The order of the low levels of He₃H₂⁶⁺ (trigonal bipyramid, R = 1.5 bohr)

Two electrons move in the continuum around fixed nuclei: H(1) and H(2) are the poles of a trigonal bipyramid with every edge R, and He(1), He(2) and He(3) go round its equator, where R = 1.5. In atomic units Ĥ = h₁ + h₂ + 1/r₁₂, with h = −∇²/2 − 1/r_H(1) − 1/r_H(2) − 2/r_He(1) − 2/r_He(2) − 2/r_He(3). Energies omit the nuclear repulsion, 6·2/1.5 + 3·4/1.5 + 1/2.449 ≈ 16.408. The point group is D3h, with H(1) at (0, 0, 1.22) and He(1) at (0.87, 0, 0) and the others placed by symmetry. Levels are numbered 1¹A₁′, 2¹A₁′, … in each sector. How much of their order can be proved?

Bounds are rounded outwards (lower ones down, upper ones up). Gaps come from the printed numbers.

The states of h below −1.45 are counted by the eigenvalues above 1 of its Birman–Schwinger kernel. Expanding that in 1925 Sturmians, with a bound on the rest, shows that eigenvalue number 30 is at most 0.976, so there are only 29: 6×a₁′ + 6×e′ + 4×a₂″ + 3×e″ + a₂′. Gaussian orbitals |i⟩ approximate those, and 2×a₁′ + e′ + e″ more allow for correlation. Bounds on their residuals prove h ≥ Σ eᵢ|i⟩⟨i| − 1.45(1 − P), where P projects on all 35. These are the main ones used below, with their radius about the centre of charge, their mean inverse distance from each kind of centre (which shows where they sit) and their e:

orbital | √⟨r²⟩ | ⟨1/r_H(1)⟩ | ⟨1/r_He(1)⟩ | e
1a₁′ | 0.928 | 0.76 | 1.17 | −6.787
1e′ | 1.13 | 0.66 | 1.22 | −5.416
1a₂″ | 1.32 | 1.00 | 0.75 | −4.596
2a₁′ | 1.59 | 1.02 | 0.71 | −3.623
3a₁′ | 1.8 | 0.56 | 0.70 | −3.310
2e′ | 1.6 | 0.56 | 0.76 | −3.231
1e″ | 1.8 | 0.63 | 0.63 | −2.989
3e′ | 2.3 | 0.45 | 0.56 | −2.592
2a₂″ | 2.5 | 0.54 | 0.48 | −2.423

Without repulsion a configuration has its bare energy, the sum of its e. A state with an electron outside P is only known to lie above −6.787 − 1.45 = −8.237, a ceiling on every bound from these orbitals. Bazley's projection restores part of the repulsion: by Cauchy–Schwarz, 1/r₁₂ is at least the operator that is (Q r₁₂ Q)⁻¹ on a set Q of configurations and 0 elsewhere, so that replacement lowers every level. Here Q holds all 1225 products, and the true Ĥ in the same space gives upper bounds (62 s). Each gap is relative to the level's distance below the one-electron ion at −6.786.

level | leading configuration (uncertified) | its bare energy | lower | upper | gap
1¹A₁′ | (1a₁′)² 97% | −6.787 − 6.787 = −13.574 | −12.635 | −12.585 | 0.86%
1³E′ | 1a₁′ 1e′ over 99% | −6.787 − 5.416 = −12.203 | −11.524 | −11.504 | 0.42%
1¹E′ | 1a₁′ 1e′ 93% | −6.787 − 5.416 = −12.203 | −11.213 | −11.126 | 2.0%
1³A₂″ | 1a₁′ 1a₂″ 99% | −6.787 − 4.596 = −11.383 | −10.727 | −10.706 | 0.54%
1¹A₂″ | 1a₁′ 1a₂″ 98% | −6.787 − 4.596 = −11.383 | −10.575 | −10.517 | 1.6%
1³A₂′ | (1e′)² over 99% | −5.416 − 5.416 = −10.832 | −10.184 | −10.159 | 0.74%
2¹E′ | (1e′)² 86% | −5.416 − 5.416 = −10.832 | −10.020 | −9.949 | 2.2%
2¹A₁′ | (1e′)² 49% | −5.416 − 5.416 = −10.832 | −9.921 | −9.870 | 1.7%
1³A₁′ | 1a₁′ 2a₁′ 97% | −6.787 − 3.623 = −10.410 | −9.803 | −9.776 | 0.90%
3¹A₁′ | 1a₁′ 2a₁′ 46% | −6.787 − 3.623 = −10.410 | −9.698 | −9.587 | 4.0%
2³A₁′ | 1a₁′ 3a₁′ 96% | −6.787 − 3.310 = −10.097 | −9.519 | −9.494 | 0.92%
4¹A₁′ | 1a₁′ 3a₁′ 85% | −6.787 − 3.310 = −10.097 | −9.415 | −9.353 | 2.4%
2³E′ | 1a₁′ 2e′ 98% | −6.787 − 3.231 = −10.018 | −9.409 | −9.383 | 1.0%
1¹E″ | 1e′ 1a₂″ 73% | −5.416 − 4.596 = −10.012 | −9.392 | −9.373 | 0.73%
1³E″ | 1e′ 1a₂″ 96% | −5.416 − 4.596 = −10.012 | −9.364 | −9.340 | 0.94%
3¹E′ | 1a₁′ 2e′ 88% | −6.787 − 3.231 = −10.018 | −9.335 | −9.270 | 2.6%
2³E″ | 1a₁′ 1e″ 95% | −6.787 − 2.989 = −9.776 | −9.202 | −9.179 | 0.96%
2¹E″ | 1a₁′ 1e″ 71% | −6.787 − 2.989 = −9.776 | −9.121 | −9.066 | 2.4%
3³E′ | 1a₁′ 3e′ 97% | −6.787 − 2.592 = −9.379 | −8.921 | −8.894 | 1.3%
4¹E′ | 1a₁′ 3e′ 93% | −6.787 − 2.592 = −9.379 | −8.903 | −8.859 | 2.1%
2³A₂″ | 1a₁′ 2a₂″ 97% | −6.787 − 2.423 = −9.210 | −8.776 | −8.748 | 1.4%
2¹A₂″ | 1a₁′ 2a₂″ 94% | −6.787 − 2.423 = −9.210 | −8.755 | −8.706 | 2.6%

The same calculation puts every other level at −8.491 or above, so exactly 6·1 + 6·2 + 5·3 + 5·6 = 63 states lie lower, counting each level's spin and spatial degeneracy. The proved order is 1¹A₁′ < 1³E′ < 1¹E′ < 1³A₂″ < 1¹A₂″ < 1³A₂′ < 2¹E′ < 2¹A₁′ < 1³A₁′ < 3¹A₁′ < 2³A₁′ < {4¹A₁′, 2³E′, 1¹E″, 1³E″} < 3¹E′ < 2³E″ < 2¹E″ < {3³E′, 4¹E′} < {2³A₂″, 2¹A₂″}, with chains of overlapping enclosures in braces. Within braces, 2³E′ and 1¹E″ lie below 1³E″.

Separate Temple–Lehmann bounds with correlated Gaussians narrow 1¹A₁′ to [−12.591836, −12.591644], 1³E′ to [−11.507095, −11.506449], 1¹E′ to [−11.14016, −11.13812], 2¹A₁′ to [−9.8800, −9.8755], 3¹A₁′ to [−9.6115, −9.6057] and 4¹A₁′ to [−9.3710, −9.3649]. That sharpens the order to 1¹A₁′ < 1³E′ < 1¹E′ < 1³A₂″ < 1¹A₂″ < 1³A₂′ < 2¹E′ < 2¹A₁′ < 1³A₁′ < 3¹A₁′ < 2³A₁′ < {2³E′, 1¹E″} < 4¹A₁′ < 1³E″ < 3¹E′ < 2³E″ < 2¹E″ < {3³E′, 4¹E′} < {2³A₂″, 2¹A₂″}.

Where one configuration makes up at least half of both a triplet and a singlet of the same symmetry, the best of these enclosures test Hund's rule. The means are those of the pure configuration in each spin:

configuration | levels | ⟨r₁₂⟩ | ⟨1/r₁₂⟩ | singlet − triplet | lower level
1a₁′ 1e′ | 1³E′, 1¹E′ | 1.58, 1.12 | 0.710, 1.20 | [0.366289, 0.368975] | triplet
1a₁′ 1a₂″ | 1³A₂″, 1¹A₂″ | 1.65, 1.37 | 0.692, 0.919 | [0.131, 0.210] | triplet
1a₁′ 3a₁′ | 2³A₁′, 4¹A₁′ | 1.89, 1.82 | 0.622, 0.785 | [0.1230, 0.1541] | triplet
1a₁′ 2e′ | 2³E′, 3¹E′ | 1.77, 1.72 | 0.658, 0.756 | [0.048, 0.139] | triplet
1e′ 1a₂″ | 1³E″, 1¹E″ | 1.65, 1.62 | 0.691, 0.751 | [−0.052, −0.009] | singlet
1a₁′ 1e″ | 2³E″, 2¹E″ | 1.89, 1.86 | 0.613, 0.669 | [0.058, 0.136] | triplet
1a₁′ 3e′ | 3³E′, 4¹E′ | 2.36, 2.34 | 0.501, 0.559 | [−0.009, 0.062] | undecided
1a₁′ 2a₂″ | 2³A₂″, 2¹A₂″ | 2.50, 2.48 | 0.477, 0.531 | [−0.007, 0.070] | undecided